Band bottom of a base-centred orthorhombic array of dots and antidots with space group Cmcm

A particle in the infinite continuum has H = −∇²/(4π²) + V. The cell is spanned by perpendicular vectors of lengths 1, 1.25 and 1.5, with the extra translation (1/2, 1/2, 0). With centres in fractional coordinates, V = −0.8 in cubes of side 0.2 (parallel to the axes) centred at (1/4, 0, 0), (1/4, 0, 1/2), (1/4, 1/2, 0) and (1/4, 1/2, 1/2); V = 0.8 in cubes of side 0.42 (parallel to the axes) centred at (0, 0.05, 1/4) and (0, 0.95, 3/4); and V = 0 elsewhere. Bound its least energy E₀.

Bounds are rounded outwards (lower ones down, upper ones up), and each term in a sum's upper bound is rounded up. Percentage widths come from the printed numbers.

The cubes fill f = 8×0.2³/1.875 ≈ 0.034133 and 4×0.42³/1.875 ≈ 0.158054 of the cell. So ⟨V⟩ ≈ 0.099137, its variance is σ² ≈ 0.11317, and −0.8 ≤ E₀ ≤ 0.0992. Wave vectors are listed in the reciprocal basis, so exp(2πi G·r) is periodic for integers G = (h, j, l) with h + j even, and |G|² = h² + 0.64j² + (4/9)l². The ground state is periodic, and every wave but the constant has kinetic energy t = |G|² ≥ 4/9. Temple's bound fails, since 4/9 − 0.8 doesn't exceed ⟨V⟩. Capping all those t at 4/9 lowers H to 4/9 + V minus 4/9 times the projector on the constant. So E is a lower bound if 4/9 + V − E is positive, with harmonic mean at least 4/9. At E = −0.3846 that mean is 1/(0.034133/(4/9 − 0.4154) + 0.158054/(4/9 + 1.1846) + 0.807813/(4/9 + 0.3846)) ≈ 0.44511.

The Fourier coefficients are V(G) = Σ V f F S, where F is the product of sin x/x at x = π × side × each Cartesian component of G, and S is the mean of exp(−2πi G·r) over the centres. Let w sum |V(G)|² over a set of equivalent G, so that by Parseval the w total σ². Among the first shells, it vanishes for (0, 0, 1) and (0, 0, 3). Off the constant, H ≥ t − 0.8, so by the Schur complement any E below −16/45 with Σ w/(t − 0.8 − E) ≤ ⟨V⟩ − E is a lower bound. Try E = −0.3556, with F and w calculated from unrounded values:

G | count | t | F | S | w | w/(t − 0.4444) ≤
(1, 1, 0) | 4 | 1.64 | 0.897, 0.605 | 0, 0.951 | 0.02118 | 0.01772
(0, 0, 2) | 2 | 16/9 | 0.887, 0.558 | 1, −1 | 0.01798 | 0.01349
(1, 1, 1) | 8 | 469/225 | 0.871, 0.530 | 0, −0.309 | 0.00343 | 0.00210
(0, 2, 0) | 2 | 2.56 | 0.840, 0.406 | 1, 0.809 | 0.000693 | 0.00033
(0, 2, 1) | 4 | 676/225 | 0.816, 0.356 | 0, −0.588 | 0.00280 | 0.00110
(1, 1, 2) | 8 | 769/225 | 0.795, 0.338 | 0, −0.951 | 0.01321 | 0.00445
(2, 0, 0) | 2 | 4 | 0.757, 0.183 | −1, 1 | 0.00383 | 0.00108

The remaining 0.05005, or 44% of σ², has t ≥ 976/225 and adds at most 0.01286. The total, 0.05313, is under ⟨V⟩ − E ≥ 0.45473, so E₀ ≥ −0.3556, which beats −0.3846.

Now keep all waves below t = Λ, and write [g] for a function's matrix in them. Schur's bound subtracts ([V²] − [V]²)/(Λ − 0.8 − E) from [V]. Capping the kinetic energy at Λ replaces [V] by [1/(Λ + V − E)]⁻¹ − Λ + E, since a positive g is at least [1/g]⁻¹. Either way, E is a lower bound if t plus that matrix has no eigenvalue below E.

waves | Λ | Ritz (upper) | Schur | capped | width/(⟨V⟩ − E₀) | time
1 | 4/9 | 0.10 | −0.54 | −0.39 | 1648% | 8 ms
17 | 2.56 | 0.078 | 0.041 | 0.051 | 91% | 7 ms
43 | 5.64 | 0.0719 | 0.0629 | 0.0641 | 26% | 11 ms
157 | 11.4 | 0.0701 | 0.0673 | 0.0675 | 8.7% | 53 ms
399 | 21.9 | 0.06952 | 0.06857 | 0.06861 | 3.1% | 0.3 s
983 | 40.3 | 0.06940 | 0.06898 | 0.06899 | 1.4% | 2.9 s

So 0.06899 ≤ E₀ ≤ 0.06940. The table's percentages take ⟨V⟩ − E₀ as 0.029737. From 157 waves on, the width falls about as Λ^−1.5. The Ritz state has kinetic energy 0.026, and 4.7% and 10% of its weight in the two sets of cubes, which fill 3.4% and 16%.

Second-order perturbation theory has Σw/t ≈ 0.01291 + 0.01011 + 0.00165 + 0.00027 + 0.00093 + 0.00387 + 0.00096, plus at most 0.01154. Its energy, in [0.0568, 0.0685], is provably too low.

At other strengths:

V scaled by | ⟨V⟩ | capped, one wave | E₀ from 399 waves
−1 | −0.0991 | −0.4727 | [−0.1413, −0.1401]
0.25 | 0.0248 | 0.0092 | [0.02265, 0.02272]
1 | 0.0991 | −0.3846 | [0.06861, 0.06952]
4 | 0.3965 | −2.7729 | [0.021, 0.040]